Lehmann's bounds on four ¹Σ⁺ levels of LiHeH₂⁵⁺ (line, R = 2.5 bohr)

Two electrons move in the continuum around fixed nuclei: Li, H(1), H(2) and He lie on a line in that order, with spacing R, where R = 2.5. In atomic units Ĥ = h₁ + h₂ + 1/r₁₂, with h = −∇²/2 − 3/r_Li − 1/r_H(1) − 1/r_H(2) − 2/r_He. Energies omit the nuclear repulsion, 1/2.5 + 2/2.5 + 3/2.5 + 2/5 + 3/5 + 6/7.5 = 4.2. The point group is C∞v, of whose rotations about the z axis only multiples of 45° are used to sort the states. In the sector ¹Σ⁺ (totally symmetric), the levels are E₀ ≤ E₁ ≤ …, with each multiplet counted once. Enclose the lowest few together.

Energy bounds are rounded outwards (lower ones and ρ down, upper ones up), and certified gaps are rounded up. Heights above E₀ and their percentages come from the printed bounds.

The states of h below −0.97 are counted by the eigenvalues above 1 of its Birman–Schwinger kernel. Expanding that in 2024 Sturmians, with a bound on the rest, shows that eigenvalue number 29 is at most 0.985, so there are only 28: 12×σ + 6×π + 2×δ. Gaussian orbitals |i⟩ approximate those, and 5×σ + π more allow for correlation. Bounds on their residuals prove h ≥ Σ eᵢ|i⟩⟨i| − 0.97(1 − P), where P projects on all 35. These are the main ones used below, with their radius about the centre of charge, their mean inverse distance from each kind of centre (which shows where they sit) and their e:

orbital | √⟨r²⟩ | ⟨1/r_Li⟩ | ⟨1/r_H(1)⟩ | ⟨1/r_H(2)⟩ | ⟨1/r_He⟩ | e
1σ | 3.25 | 3.01 | 0.40 | 0.20 | 0.13 | −5.384
2σ | 4.28 | 0.14 | 0.20 | 0.42 | 1.97 | −3.016
3σ | 1.82 | 0.50 | 1.04 | 0.41 | 0.20 | −2.519
4σ | 2.38 | 0.30 | 0.44 | 1.03 | 0.41 | −2.200
5σ | 4.3 | 0.78 | 0.31 | 0.18 | 0.12 | −1.820
6σ | 2.7 | 0.58 | 0.70 | 0.44 | 0.27 | −1.783
7σ | 3.4 | 0.30 | 0.46 | 0.34 | 0.23 | −1.402

Without repulsion a configuration has its bare energy, the sum of its e. A state with an electron outside P is only known to lie above −5.384 − 0.97 = −6.354, a ceiling on every bound from these orbitals. Bazley's projection restores part of the repulsion: by Cauchy–Schwarz, 1/r₁₂ is at least the operator that is (Q r₁₂ Q)⁻¹ on a set Q of configurations and 0 elsewhere, so that replacement lowers every level.

Alone in Q, a configuration is lifted by 1/⟨r₁₂⟩, which is less than its true ⟨1/r₁₂⟩, while the others stay at their bare energies. The lowest few are:

sector | configuration | bare | ⟨r₁₂⟩ | bare + 1/⟨r₁₂⟩ | ⟨1/r₁₂⟩
¹Σ⁺ | (1σ)² | −5.384 − 5.384 = −10.768 | 0.7279 | −9.39 | 1.88
¹Σ⁺ | 1σ 2σ | −5.384 − 3.016 = −8.400 | 7.438 | −8.27 | 0.136
¹Σ⁺ | 1σ 3σ | −5.384 − 2.519 = −7.903 | 2.566 | −7.51 | 0.503
¹Σ⁺ | 1σ 4σ | −5.384 − 2.200 = −7.584 | 4.624 | −7.37 | 0.299
¹Σ⁺ | 1σ 5σ | −5.384 − 1.820 = −7.204 | 1.881 | −6.67 | 0.748
¹Σ⁺ | 1σ 6σ | −5.384 − 1.783 = −7.167 | 2.912 | −6.82 | 0.590
¹Σ⁺ | 1σ 7σ | −5.384 − 1.402 = −6.786 | 4.232 | −6.55 | 0.294

That projection supplies a ρ ≤ Eₙ. Take the lowest n Ritz functions ψ of K correlated Gaussians, with upper bounds λ and residuals r = (Ĥ − λ)ψ. If their matrix of (Ĥ − x)(Ĥ − ρ) has k negative eigenvalues, then at least k levels lie between x and ρ, so Eₙ₋ₖ > x. That is Lehmann's bound. Even with half its kinetic energy, h is certified to stay above −12.9. So with T the electrons' kinetic energy and any s > 0, Ĥ + c ≥ (T + s)/2 for c = 25.8 + s/2. Dividing the product by Ĥ + c gives a weighted bound, in which (ρ + c)μ takes the place of ‖r‖² when x is near λ, for a certified μ ≥ 2⟨r|(T + s)⁻¹|r⟩. For comparison, "one by one" estimates the gap from applying that to single functions from the top down, each taking as its ρ the better of the result for the level above and Bazley's bound on it.

¹Σ⁺ has 17·18/2 (σ⊗σ) + 7·8/2 (π⊗π) + 2·3/2 (δ⊗δ) = 184 configurations. With Q made from the lowest orbitals:

orbitals | size of Q | E₀ ≥ | E₁ ≥ | E₂ ≥ | E₃ ≥ | E₄ ≥
1 | 1 | −9.395 | −8.400 | −7.903 | −7.584 | −7.204
2 | 3 | −9.395 | −8.266 | −7.903 | −7.584 | −7.204
3 | 6 | −9.389 | −8.266 | −7.584 | −7.509 | −7.204
4 | 10 | −9.386 | −8.266 | −7.520 | −7.309 | −7.204
7 | 16 | −9.358 | −8.266 | −7.519 | −7.308 | −7.167
12 | 27 | −9.350 | −8.266 | −7.518 | −7.294 | −6.786
17 | 52 | −9.347 | −8.265 | −7.516 | −7.292 | −6.726
28 | 102 | −9.336 | −8.265 | −7.515 | −7.289 | −6.715
32 | 136 | −9.298 | −8.265 | −7.514 | −7.288 | −6.713
35 | 184 | −9.197 | −8.265 | −7.511 | −7.282 | −6.688

Take n = 4, ρ = −6.688, s = 10 and c = 30.8. In brackets is each Ritz value's gap to its weighted lower bound, with both rounded outwards:

K | λ₀ | λ₁ | λ₂ | λ₃ | seconds
8 | −8.832 (9.772) | −7.839 (7.897) | −7.279 (7.078) | −7.025 (5.133) | 0.2
16 | −8.975 (2.221) | −8.141 (2.344) | −7.429 (2.520) | −7.182 (2.572) | 0.4
32 | −9.009 (0.222) | −8.236 (0.454) | −7.465 (1.062) | −7.226 (1.069) | 1.2
64 | −9.018 (0.023) | −8.243 (0.067) | −7.482 (0.128) | −7.247 (0.230) | 3.7
128 | −9.0193 (0.0031) | −8.2454 (0.0043) | −7.484 (0.015) | −7.250 (0.025) | 13
256 | −9.01949 (0.00028) | −8.24558 (0.00070) | −7.48490 (0.00096) | −7.2507 (0.0022) | 50

At K = 256, the certified gaps compare with the estimates from the matrix's diagonal alone:

level | ‖r‖²/(ρ − λ) | unweighted gap | μ(ρ + c)/(ρ − λ) | weighted gap | one by one
E₀ | 0.939/2.33149 ≈ 0.40 | 0.41 | 2.55×10⁻⁵·24.112/2.33149 ≈ 0.00026 | 0.00028 | 0.00074
E₁ | 1.04/1.55758 ≈ 0.67 | 0.69 | 4.49×10⁻⁵·24.112/1.55758 ≈ 0.00070 | 0.00070 | 0.0014
E₂ | 0.726/0.79690 ≈ 0.91 | 1.2 | 3.14×10⁻⁵·24.112/0.79690 ≈ 0.00095 | 0.00096 | 0.0032
E₃ | 0.771/0.5627 ≈ 1.4 | 1.2 | 4.92×10⁻⁵·24.112/0.5627 ≈ 0.0021 | 0.0022 | 0.0021

level | leading configurations (uncertified) | best enclosure | height above E₀
E₀ | (1σ)² 96% | [−9.01977, −9.01949] | —
E₁ | 1σ 2σ over 99% | [−8.24628, −8.24558] | [0.77321, 0.77419] (±0.063%)
E₂ | 1σ 3σ 71%, 1σ 4σ 27% | [−7.48586, −7.48490] | [1.53363, 1.53487] (±0.040%)
E₃ | 1σ 4σ 65%, 1σ 3σ 22% | [−7.2529, −7.2507] | [1.76659, 1.76907] (±0.070%)